The anatomy of a DQG certificate for SCl₂⁺ with Cl1–S–Cl2 at 165°, (13e, 9o)

The model geometry is C2v, with these bond lengths in Å: each S–Cl 1.96. Angle: Cl1–S–Cl2 107°. From there the angle Cl1–S–Cl2 is set to 165°. H is the Coulomb Hamiltonian of 13 electrons in the 9 natural orbitals of a ²B₁ CASSCF/cc-pVDZ solution, with 18 inner orbitals (9 a₁, 1 a₂, 2 b₁, 6 b₂) kept full. This finite model is defined by its integrals in double precision, and its lower bounds say nothing about the continuum.

Orbitals (C2v labels; main atomic weights):
1 (b₂): σ(S–Cl); Cl 3p 73%, S 3p 26%
2 (b₁): π(S–Cl); Cl 3p 66%, S 3p 33%
3 (a₂): nonbonding π; Cl 3p 99%
4 (a₁): σ*(S–Cl); Cl 3p 66%, S 3s 26%
5 (a₁): in-plane π(S–Cl); S 3p 51%, Cl 3p 46%
6 (b₂): σ(S–Cl); Cl 3p 85%, S 3p 12%
7 (b₁): π*(S–Cl); S 3p 66%, Cl 3p 34%
8 (a₁): in-plane π*(S–Cl); Cl 3p 50%, S 3p 42%
9 (b₂): σ*(S–Cl); S 3p 52%, Cl 3p 38%

The determinant Φ with occupations |222222100⟩ and unpaired spins up lies at −1316.0383 hartree. E is H's lowest doublet eigenvalue, in millihartree (mEh) from there, and −E will be called the correlation energy. Which spin and symmetry blocks of the D, Q and G conditions carry the lower bound, and which squares hold its slack?

Energy bounds are rounded outwards (lower ones down, upper ones up). The gaps and percentages that follow come from the printed numbers, except the channels' shares in Φ and Ψ, which are rounded to add up to 100%.

⟨H⟩ is linear in the one- and two-electron density matrices (the moments), so its minimum under conditions that every state obeys is a lower bound, here certified in interval arithmetic. The minimizing moments are called the optimum. With annihilators a, occupations n = a†a and their total N, ⟨B†B⟩ ≥ 0 for any linear combination B of monomials aa (D), a†a† (Q) or a†a (G). For aaa (T1) or a†aa (T2), the three-electron terms cancel in ⟨B†B + BB†⟩ ≥ 0. T2′ is ⟨B†B + CC†⟩ ≥ 0, where C is of type a†aa and B adds single annihilators to it. The moments are averaged over the doublet (Φ's and Ψ's below, too), and obey the sum rules ⟨S²⟩ = 3/4 and ⟨X(N − 13)⟩ = 0 for X = 1 or a†a. So the 13 electrons form 24 singlet and 54 triplet pairs, and the 5 holes 4 and 6. The singlet operators are P(p,q) = (a_p↑a_q↓ + a_q↑a_p↓)/√2, P(p,p) = a_p↑a_p↓ and C(p,q) = (a†_p↑a_q↑ + a†_p↓a_q↓)/√2, and the triplets are represented by R(p,q) = a_p↑a_q↑ and M(p,q) = a†_p↑a_q↓. Each condition thus splits into a singlet and a triplet channel, which are matrices with a row for each operator.

Full CI (473 ²B₁ functions) gives a state Ψ with the leading weights |222222100⟩ 0.887, |222202120⟩ 0.015, |221221210⟩ 0.015, |222220120⟩ 0.014, |222211111⟩ 0.011, |212212210⟩ 0.011 and occupations 1.987, 1.981, 1.974, 1.971, 1.930, 1.925, 1.043, 0.137, 0.052. Ψ proves E ≤ −92.412 and is numerically exact, so a lower bound's gap to that is its own slack. DQG gives E ≥ −104.76 in 0.2 s, a gap of 12.348 mEh, or 13% of the correlation energy.

The multipliers found write H − L = Σ w B†B, with L the bound and w ≥ 0 in mEh, up to the sum rules and the spin average. So in Φ the squares add up to −L = 104.76 mEh. These are the largest, with the leading terms of each normalized B (all such details are uncertified).
block | terms of B that annihilate Φ | its other terms | w | ⟨B†B⟩ in Φ | product
G singlet B₂ | 0.45 C(6,8) − 0.33 C(4,9) + 0.32 C(3,7) + … | 0.14 C(8,6) + 0.13 C(7,3) − 0.08 C(9,4) + 0.08 C(9,5) + … | 939 | 0.041 | 38.5
G singlet A₁ | 0.60 C(1,9) + 0.42 C(5,8) + 0.39 C(2,7) + … | 0.15 C(7,2) + 0.14 C(8,5) − 0.12 C(7,7) + 0.12 C(3,3) + 0.08 C(9,1) + … | 725 | 0.046 | 33.4
Q singlet A₁ | 0.48 P†(4,4) + 0.42 P†(3,3) + 0.41 P†(1,1) + … | 0.13 P†(8,8) + 0.09 P†(9,9) | 275 | 0.025 | 6.88
G triplet A₁ | 0.67 M(1,9) + 0.36 M(9,9) + 0.34 M(6,9) + … | 0.08 M(7,7) − 0.08 M(8,5) − 0.04 M(9,1) − 0.04 M(9,6) − 0.03 M(7,2) | 207 | 0.013 | 2.69
That is 78% of the sum.

In Ψ they add up to the gap, and the bound would be exact if every B annihilated Ψ. These are the largest there.
block | terms of B that annihilate Φ | its other terms | w | ⟨B†B⟩ in Ψ | product
G singlet B₂ | 0.45 C(6,8) − 0.33 C(4,9) + 0.32 C(3,7) + … | 0.14 C(8,6) + 0.13 C(7,3) − 0.08 C(9,4) + 0.08 C(9,5) + … | 939 | 0.0015 | 1.41
G singlet A₁ | 0.60 C(1,9) + 0.42 C(5,8) + 0.39 C(2,7) + … | 0.15 C(7,2) + 0.14 C(8,5) − 0.12 C(7,7) + 0.12 C(3,3) + 0.08 C(9,1) + … | 725 | 0.0017 | 1.23
G triplet B₂ | 0.75 M(8,9) + 0.30 M(6,5) − 0.30 M(5,9) + … | 0.02 M(8,1) − 0.02 M(8,6) + … | 222 | 0.0029 | 0.644
G triplet A₁ | 0.67 M(1,9) + 0.36 M(9,9) + 0.34 M(6,9) + … | 0.08 M(7,7) − 0.08 M(8,5) − 0.04 M(9,1) − 0.04 M(9,6) − 0.03 M(7,2) | 207 | 0.0030 | 0.621
That is 32% of the sum.

Each channel's share of those two sums, over all its squares before rounding, and the bound without it:
channel | rows | in Φ | in Ψ | E ≥ without it | factor on the gap
D singlet | 45 | 2% | 3% | −106.23 | ×1.12
D triplet | 36 | < 1% | < 1% | −104.76 | ×1.00
Q singlet | 45 | 17% | 20% | −146.7 | ×4.40
Q triplet | 36 | 3% | 14% | −123.0 | ×2.48
G singlet | 81 | 72% | 36% | −363 | ×21.9
G triplet | 81 | 6% | 27% | −117.4 | ×2.02

Without the G singlet, the optimum violates G, for example on orbitals 7 [π*(S–Cl)] and 9 [σ*(S–Cl)]. Take B₁ = a†₇↑a₉↑ and B₂ = a†₇↓a₉↓.
rounded mean of | Ψ | optimum
B₁†B₁ = (1−n₇↑)n₉↑ = n₉↑ − n₇↑n₉↑ | 0.010 | −0.015
B₂†B₂ = (1−n₇↓)n₉↓ = n₉↓ − n₇↓n₉↓ | 0.010 | −0.015
B₁†B₂ = a†₉↑a₇↑a†₇↓a₉↓ = −a†₇↓a†₉↑a₉↓a₇↑ | 0.000 | −0.035
The last column's −0.015 for B₁ is already impossible, and the cross term makes it worse. For B = B₁ + B₂, ⟨B†B⟩ = −0.015 − 0.015 − 2×0.035 = −0.100, against 0.020 in Ψ.

Without the Q singlet, the optimum violates Q, for example on orbitals 3 [nonbonding π] and 7 [π*(S–Cl)]. Take B₁ = a†₇↑a†₇↓ and B₂ = a†₃↑a†₃↓.
rounded mean of | Ψ | optimum
B₁†B₁ = (1−n₇↑)(1−n₇↓) = 1 − n₇↑ − n₇↓ + n₇↑n₇↓ | 0.000 | 0.089
B₂†B₂ = (1−n₃↑)(1−n₃↓) = 1 − n₃↑ − n₃↓ + n₃↑n₃↓ | 0.000 | −0.012
B₁†B₂ = a₇↓a₇↑a†₃↑a†₃↓ = a†₃↑a†₃↓a₇↓a₇↑ | 0.000 | −0.127
The last column's −0.012 for B₂ is already impossible, and the cross term makes it worse. For B = B₁ + B₂, ⟨B†B⟩ = 0.089 − 0.012 − 2×0.127 = −0.177, against 0.000 in Ψ.

Without the Q triplet, the optimum violates Q, for example on orbitals 6 [σ(S–Cl)] and 8 [in-plane π*(S–Cl)]. For B = a†₆↑a†₈↑, B†B = (1−n₆↑)(1−n₈↑) = 1 − n₆↑ − n₈↑ + n₆↑n₈↑ has the mean 0.004 in Ψ, but −0.020 in that optimum.

Without the G triplet, the optimum violates G, for example on orbital 9 [σ*(S–Cl)]. For B = a†₉↑a₉↓, B†B = (1−n₉↑)n₉↓ = n₉↓ − n₉↑n₉↓ has the mean 0.018 in Ψ, but −0.016 in that optimum.

Without the D singlet, the optimum violates D, for example on orbitals 7 [π*(S–Cl)] and 8 [in-plane π*(S–Cl)]. Take B₁ = a₇↓a₇↑ and B₂ = a₈↓a₈↑.
rounded mean of | Ψ | optimum
B₁†B₁ = n₇↑n₇↓ | 0.043 | 0.025
B₂†B₂ = n₈↑n₈↓ | 0.040 | 0.011
B₁†B₂ = a†₇↑a†₇↓a₈↓a₈↑ | 0.000 | −0.091
In the last column the cross term's size exceeds the Cauchy–Schwarz limit √(0.025×0.011) = 0.017. For B = B₁ + B₂, ⟨B†B⟩ = 0.025 + 0.011 − 2×0.091 = −0.146, against 0.083 in Ψ.

Dropping a single symmetry block of G gives these lower bounds, and factors on the gap.
symmetry | rows | singlet | triplet
A₁ | 23 | −220.6 (×10.4) | −112.5 (×1.63)
A₂ | 18 | −106.55 (×1.14) | −106.22 (×1.12)
B₁ | 18 | −105.57 (×1.07) | −104.94 (×1.01)
B₂ | 22 | −325 (×18.8) | −107.39 (×1.21)

Adding three-index channels to DQG, one at a time:
added | rows | E ≥ | gap closed | seconds
T1 doublet | 240 | −104.01 | 6.1% | 0.4
T1 quartet | 84 | −104.18 | 4.7% | 0.2
T2′ doublet | 738 | −93.723 | 89% | 2.4
T2′ quartet | 324 | −100.75 | 32% | 0.5
all four | 1386 | −93.723 | 89% | 3.3